When does a Dirac level dive? Critical couplings of a uniform ball of charge

In the continuum in three dimensions (ħ = c = 1, unit mass), the radial Dirac equations are G′ + κG/r = (1 + E − V)F and F′ − κF/r = (1 − E + V)G. Here V = −ζf, with f = (3 − r²/0.0004)/0.04 for r < 0.02 and 1/r beyond. For κ = −1, 1 and −2, bound the ζ at which the lowest level reaches the lower continuum, E = −1. Errors are relative to that ζ.

Bounds are rounded outwards (lower ones down, upper ones up). Errors come from the printed numbers.

At E = −1, eliminating F leaves the form ∫[(G′ + κG/r)²/(ζf) + (2 − ζf)G²] dr, which is positive until the level dives. Completing the square with any y(r) gives ζ ≥ inf L, where L = (2 + y′ − 2κy/r)/((1 + y²)f). Setting the form to zero for a trial G, with averages in G², gives ζ ≤ (1 + √(1 + PK))/P, with P = ⟨f⟩ and K = ⟨(G′/G + κ/r)²/f⟩. From a simple start, and with coefficients from convex optimization, each step adds the term that does best and can be rounded and proved in interval arithmetic, with near ties going to the shorter formula. A few of the others, picked by rank, are compared with it, using unrounded and uncertified optima. The tables give L at a few radii, the lower bound's error, and the time to round and prove it. Errors are measured from the middle of a validated node count's interval.

Take κ = −1.
1. With y = 1, L = (2 + 2/r)/(2f) ≥ 1.01, tightest at r ≈ 0.020.
2. Adding r/(0.02 + r) removes 73% of the error. That gain would be 92% as large with r/(0.0001 + r²) and 41% with r/(0.04 + r²). The constant drops out. With y = 1.3r/(0.02 + r), y′ + 2y/r = 65(3 + 100r)/(1 + 50r)² and L ≥ 1.167, tightest at r ≈ 0.019 and 0.11.
A node count gives 1.22521 < ζ < 1.22522.
step | L(0.007) | L(0.022) | L(0.062) | L(0.19) | L(0.7) | error | time
1 | 2.00 | 1.02 | 1.06 | 1.19 | 1.70 | 18% | 20 ms
2 | 1.672 | 1.182 | 1.185 | 1.193 | 1.526 | 4.8% | 40 ms
G = r e^(−19r) has P ≈ 18.1911 and K = ⟨19²/f⟩ ≈ 28.5333, so ζ ≤ 1.309 (6.8%). G = r^(3/2) e^(−12r^(1/3)) has P ≈ 13.1533 and K = ⟨(0.5/r − 4/r^(2/3))²/f⟩ ≈ 17.5700, so ζ ≤ 1.2343 (0.74%).

Take κ = 1.
1. With y = −1, L = (2 + 2/r)/(2f) ≥ 1.01, tightest at r ≈ 0.020.
2. Adding 1/√r removes 68% of the error. That gain would be 99% as large with 1/r. The constant drops out. With y = −0.185/√r, y′ − 2y/r = 0.4625/r^(3/2) and L ≥ 1.215, tightest at r ≈ 0.019 and 0.16.
3. Adding e^(−200r) removes 55% of the error. That gain would be 56% as large with r/(0.0004 + r²). With y = −0.205/√r − 7.4e^(−200r), y′ − 2y/r = 0.5125/r^(3/2) + 74(0.2/r + 20)e^(−200r) and L ≥ 1.267, tightest at r ≈ 0.0066, 0.018 and 0.15.
A node count gives 1.3100 < ζ < 1.3101.
step | L(0.006) | L(0.019) | L(0.047) | L(0.13) | L(0.5) | error | time
1 | 2.30 | 1.02 | 1.05 | 1.13 | 1.50 | 23% | 10 ms
2 | 2.044 | 1.216 | 1.289 | 1.221 | 1.548 | 7.3% | 40 ms
3 | 1.273 | 1.269 | 1.301 | 1.271 | 1.591 | 3.3% | 80 ms
G = r² e^(−31r) has P ≈ 15.4350 and K = ⟨(3/r − 31)²/f⟩ ≈ 31.7397, so ζ ≤ 1.51 (15%). G = r² e^(−13r^(1/3)) has P ≈ 7.96522 and K = ⟨(3/r − 13/(3r^(2/3)))²/f⟩ ≈ 11.5332, so ζ ≤ 1.336 (2.0%).

Take κ = −2.
1. With y = 1, L = (2 + 4/r)/(2f) ≥ 2.01, tightest at r ≈ 0.020.
2. Adding r/(0.02 + r) removes 69% of the error. That gain would be 95% as large with 1/(0.01 + r). With y = 0.1 + 1.27r/(0.02 + r), y′ + 4y/r = 0.4/r + 317.5(1 + 40r)/(1 + 50r)² and L ≥ 2.133, tightest at r ≈ 0.019 and 0.14.
3. Adding r/(0.01 + r²) removes 35% of the error. That gain would be 84% as large with r e^(−10r). With y = 0.04 + 1.6r/(0.02 + r) − 0.044r/(0.01 + r²), y′ + 4y/r = 0.16/r + 400(1 + 40r)/(1 + 50r)² − 22(1 + 60r²)/(1 + 100r²)² and L ≥ 2.152, tightest at r ≈ 0.019, 0.067 and 0.26.
A node count gives 2.1870 < ζ < 2.1871.
step | L(0.01) | L(0.026) | L(0.061) | L(0.16) | L(0.5) | error | time
1 | 2.92 | 2.03 | 2.06 | 2.16 | 2.50 | 8.1% | 10 ms
2 | 2.735 | 2.178 | 2.166 | 2.136 | 2.306 | 2.5% | 40 ms
3 | 2.785 | 2.176 | 2.155 | 2.163 | 2.201 | 1.6% | 0.1 s
G = r² e^(−43r) has P ≈ 21.2422 and K = ⟨43²/f⟩ ≈ 107.577, so ζ ≤ 2.30 (5.2%). G = r^(5/2) e^(−19r^(1/3)) has P ≈ 13.2153 and K = ⟨(0.5/r − 19/(3r^(2/3)))²/f⟩ ≈ 59.6476, so ζ ≤ 2.202 (0.68%).

The local and trial bounds alone prove that κ = −1 dives before κ = 1, and prove that κ = 1 dives before κ = −2. With ζ = Z/137, they put the critical charge for κ = −1 between 159.8 and 169.1.